Order of two Bloch levels at M in a simple cubic lattice with space group Pm3̄m

A particle in the infinite continuum has H = −∇² + V, with

V = 0.05 C₁ + 0.05 C₂
C₁ = cos x + cos y + cos z
C₂ = cos(x + y) + cos(x − y) + cyclic

Lengths are in units of a/2π and energies of (2πħ/a)²/2m, for a cube of side a. Reciprocal vectors G = (h, j, l) have integer entries, and |G|² = h² + j² + l².

At Bloch vector k = (1/2, 1/2, 0), sector A is even under (x, y, z) → (−x, y, z), (−y, −x, z) and (x, y, −z). Sector B is even under (−x, −y, −z) and (−y, −x, z), and odd under (x, −y, z). Bound their lowest levels, E_A and E_B, and Δ = E_B − E_A. “+ cyclic” adds the two images, under x → y → z → x, of all the terms before it in its sum.

Bounds are rounded outwards (lower ones down, upper ones up). Percentages, and bounds on Δ for this V, come from the printed numbers.

Term by term V ≥ −(0.05×3 + 0.05×6) = −0.45, and subdividing the cell proves V ≥ v = −0.151.

Sector A has symmetrized waves of kinetic energy 0.5, 1.5, 2.5, …, of which eight are needed.

function | kinetic energy t | mean square
f₁ = cos(x/2) cos(y/2) | 0.5 | 1/4
f₂ = cos(x/2) cos(y/2) cos z | 1.5 | 1/8
f₃ = cos(3x/2) cos(y/2) + cos(x/2) cos(3y/2) | 2.5 | 1/2
f₄ = cos(3x/2) cos(y/2) cos z + cos(x/2) cos(3y/2) cos z | 3.5 | 1/4
f₅ = cos(3x/2) cos(3y/2) | 4.5 | 1/4
f₆ = cos(x/2) cos(y/2) cos 2z | 4.5 | 1/8
f₇ = cos(3x/2) cos(3y/2) cos z | 5.5 | 1/8
f₈ = cos(3x/2) cos(y/2) cos 2z + cos(x/2) cos(3y/2) cos 2z | 6.5 | 1/4

C₁f₁ = f₁ + f₂ + (1/2) f₃
C₂f₁ = (1/2) f₁ + 2 f₂ + (1/2) f₃ + f₄ + (1/2) f₅
Vf₁ = 0.075 f₁ + 0.15 f₂ + 0.05 f₃ + 0.05 f₄ + 0.025 f₅
C₁f₂ = (1/2) f₁ + f₂ + (1/2) f₄ + (1/2) f₆
C₂f₂ = f₁ + (1/2) f₂ + (1/2) f₃ + (1/2) f₄ + f₆ + (1/2) f₇ + (1/2) f₈
Vf₂ = 0.075 f₁ + 0.075 f₂ + 0.025 f₃ + 0.05 f₄ + 0.075 f₆ + 0.025 f₇ + 0.025 f₈

So f₁ has energy θ = 0.5 + 0.075 = 0.575, and squared couplings (after normalization) w₂ = 0.15²/2 = 0.01125, w₃ = 0.05²×2 = 0.005, w₄ = 0.05² = 0.0025 and w₅ = 0.025² = 0.000625. Orthogonal to f₁ and f₂, H ≥ t + v ≥ 2.5 − 0.151 = 2.349. So E = 0.5606 is a lower bound if the Schur complement of H − E on f₁ and f₂ is nonnegative. Each other function lowers that by at most the product of its couplings over t + v − E, which leaves 1/4 × [[a, b], [b, c]], with
a = 0.0144 − 0.005/1.7884 − 0.0025/2.7884 − 0.000625/3.7884 ≥ 0.01054
c = 0.5072 − 0.00125/1.7884 − 0.0025/2.7884 − 0.0028125/3.7884 − 0.0003125/4.7884 − 0.000625/5.7884 ≥ 0.50468
|b| = |0.075 − 0.0025/1.7884 − 0.0025/2.7884| ≤ 0.07271
As a > 0 and ac ≥ b², E_A ≥ 0.5606. From above, f₁ + u f₂ has energy (0.575 + 0.15 u + 0.7875 u²)/(1 + 0.5 u²), and u = −0.15 gives E_A ≤ 0.5639.

Sector B starts at t = 0.5, 1.5, 2.5, …, of which eight are needed.

function | t | mean square
g₁ = sin(x/2) sin(y/2) | 0.5 | 1/4
g₂ = sin(x/2) sin(y/2) cos z | 1.5 | 1/8
g₃ = sin(3x/2) sin(y/2) + sin(x/2) sin(3y/2) | 2.5 | 1/2
g₄ = sin(3x/2) sin(y/2) cos z + sin(x/2) sin(3y/2) cos z | 3.5 | 1/4
g₅ = sin(3x/2) sin(3y/2) | 4.5 | 1/4
g₆ = sin(x/2) sin(y/2) cos 2z | 4.5 | 1/8
g₇ = sin(3x/2) sin(3y/2) cos z | 5.5 | 1/8
g₈ = sin(3x/2) sin(y/2) cos 2z + sin(x/2) sin(3y/2) cos 2z | 6.5 | 1/4

C₁g₁ = −g₁ + g₂ + (1/2) g₃
C₂g₁ = (1/2) g₁ − 2 g₂ − (1/2) g₃ + g₄ + (1/2) g₅
Vg₁ = −0.025 g₁ − 0.05 g₂ + 0.05 g₄ + 0.025 g₅
C₁g₂ = (1/2) g₁ − g₂ + (1/2) g₄ + (1/2) g₆
C₂g₂ = −g₁ + (1/2) g₂ + (1/2) g₃ − (1/2) g₄ − g₆ + (1/2) g₇ + (1/2) g₈
Vg₂ = −0.025 g₁ − 0.025 g₂ + 0.025 g₃ − 0.025 g₆ + 0.025 g₇ + 0.025 g₈

Here θ = 0.5 − 0.025 = 0.475, and w₂ = 0.05²/2 = 0.00125, w₄ = 0.05² = 0.0025 and w₅ = 0.025² = 0.000625. Keeping g₁ and g₂, with E = 0.4727 below 2.5 − 0.151:
a = 0.0023 − 0.0025/2.8763 − 0.000625/3.8763 ≥ 0.00126
c = 0.50115 − 0.00125/1.8763 − 0.0003125/3.8763 − 0.0003125/4.8763 − 0.000625/5.8763 ≥ 0.50023
b = −0.025
As a > 0 and ac ≥ b², E_B ≥ 0.4727. From above, g₁ + u g₂ has energy (0.475 − 0.05 u + 0.7375 u²)/(1 + 0.5 u²), and u = 0.05 gives E_B ≤ 0.4738.

So far −0.0912 ≤ Δ ≤ −0.0868, which already puts B lower. Now let P project on a sector's n functions of least kinetic energy, listed above or not. Ritz's upper bound ignores the rest. Schur's lower bound keeps the couplings to them, but lowers V to −0.151 among them. Aronszajn's lowers W = V + 0.151 ≥ 0 to WP(PWP)⁻¹PW, and also bounds the second level, which Temple's inequality needs.

sector | n | Ritz (upper) | Schur | Aronszajn | Temple | (upper − best lower)/splitting | time
A | 1 | 0.575 | 0.556 | 0.558 | 0.551 | 19% | 4 ms
A | 3 | 0.56174 | 0.56098 | 0.56099 | 0.55950 | 0.85% | 4 ms
A | 7 | 0.5610418 | 0.5610372 | 0.5610373 | 0.5610154 | 0.0051% | 4 ms
A | 16 | 0.56103747 | 0.56103746 | 0.56103746 | 0.56103744 | 1.1×10⁻⁵% | 4 ms
B | 1 | 0.4750 | 0.4725 | 0.4725 | 0.4700 | 2.8% | 4 ms
B | 3 | 0.4738 | 0.4727 | 0.4727 | 0.4706 | 1.2% | 4 ms
B | 7 | 0.47278007 | 0.47277956 | 0.47277957 | 0.47277680 | 0.00057% | 4 ms

Hence −0.08825790 ≤ Δ ≤ −0.08825739, and B is lower. Among all the levels at this k (uncertified), E_A is band 4 and E_B is band 3.

First-order perturbation theory gives Δ = −0.1. Second order gives 0.575 − 0.01125/1 − 0.005/2 − 0.0025/3 − 0.000625/4 ≈ 0.5602604 for A, which is provably too low, by about 0.88% of |Δ|. For B it gives 0.475 − 0.00125/1 − 0.0025/3 − 0.000625/4 ≈ 0.4727604, which is provably too low, by about 0.022% of |Δ|.

With λV in place of V, the two unrounded second-order sums predict Δ ≈ −0.1 λ + 0.0125 λ².

λ | predicted | certified Δ
−1 | 0.113 | [0.113, 0.114]
0.25 | −0.0242 | [−0.0243, −0.0242]
0.5 | −0.0469 | [−0.0470, −0.0469]
1 | −0.0875 | [−0.0883, −0.0882]
2 | −0.150 | [−0.157, −0.156]
4 | −0.200 | [−0.253, −0.252]